75 electrons with spin and two valleys in a two-dimensional parabolic dot

N = 75 electrons with spin and two valleys have H = Σ½(pᵢ² + rᵢ²) + ΣV(rᵢⱼ) on ℝ², in oscillator units, with V = 10/r for each of 2775 pair distances r. E is the ground-state energy.

Bounds are rounded outwards (lower ones down, upper ones up), and the constants in the tangent bound in the safe direction. Gaps come from the printed numbers.

Filling shells gives 4 × 1 + 8 × 2 + 12 × 3 + 16 × 4 + 20 × 5 + 15 × 6 = 310 for V = 0, of which 309 is internal. Keeping fractions x of the internal kinetic energy and y of the trap leaves 309√(xy).

Tangent: convexity in r² gives 1/r ≥ 3/(2 × 9.1) − r²/(2 × 9.1³). Over 2775 pairs that uses 75 × 10/9.1³ ≤ 0.995262 of the trap, so E ≥ 1 + 309√0.004738 + 41625/9.1, at least 4596.44.

Pairs: give them 0.8 of the kinetic energy and 0.99 of the trap, as 1.6p²/75 + 0.99r²/150 + 10/r each. Its levels are certified to be at least 1.6659 if even and 1.6662 if odd, and the Young diagram [4¹⁸,3] allows the most even pairs, (2775 − 555)/2 = 1110. So E ≥ 1 + 309√(0.2 × 0.01) + 1110 × 1.6659 + 1665 × 1.6662 ≥ 4638.19. Giving them everything, as Hall and Post do, yields 4646.84, which is better.

Onsager: centre a countercharge 75 on the centre of mass, ρ = 0, with surface density ∝ √(12.1² − ρ²). In the plane its potential is at least 56.25π(1 − ρ²/292.82)/12.1, and its self-energy is 1687.5π/12.1. Spreading each electron on a sphere of radius 12.1/√225 costs at most √225/12.1. As field energy is positive, ΣV + 0.997508 × ½Σρᵢ² ≥ 10 × (657.2030 − 92.9752) up to rounding, so E ≥ 1 + 309√0.002492 + 5642.2780, at least 5658.70.

From above, average the C(24, 15) determinants of least quanta at internal frequency Ω. By relative quanta q, with 1/r in units of √(πΩ/2):
q | pairs | ⟨1/r⟩ | product
0 | 253.152 | 1 | 253.152
1 | 555.749 | 1/2 | 277.875
2 | 354.364 | 1/2 | 177.182
3 | 543.342 | 3/8 | 203.753
4 | 278.308 | 3/8 | 104.366
5 | 362.007 | 5/16 | 113.127
6 | 157.019 | 5/16 | 49.068
7 | 168.342 | 35/128 | 46.031
8 | 56.414 | 35/128 | 15.426
9 | 40.124 | 63/256 | 9.874
10 | 6.179 | 63/256 | 1.521
The sum is 1251.375, so the energy is 1 + 154.5(Ω + 1/Ω) + 15683.660√Ω, and Ω = 0.07 gives E ≤ 6368.47.

Relative to the shift 6368.47 − 310, the gaps are 29% for the tangent, 28% for pairs and 12% for Onsager, so 5658.70 ≤ E ≤ 6368.47.

For other N:
N | free | tangent point | tangent bound | radius | Onsager | Ω | upper
37 | 108 | 7.2 | 1398.48 | 9.6 | 1623.89 | 0.08 | 1929.92
74 | 304 | 9.1 | 4493.85 | 12.05 | 5528.39 | 0.07 | 6226.62
76 | 316 | 9.15 | 4701.14 | 12.2 | 5790.56 | 0.07 | 6511.57
150 | 870 | 11.5 | 14678.89 | 15.25 | 18823.71 | 0.06 | 20439.19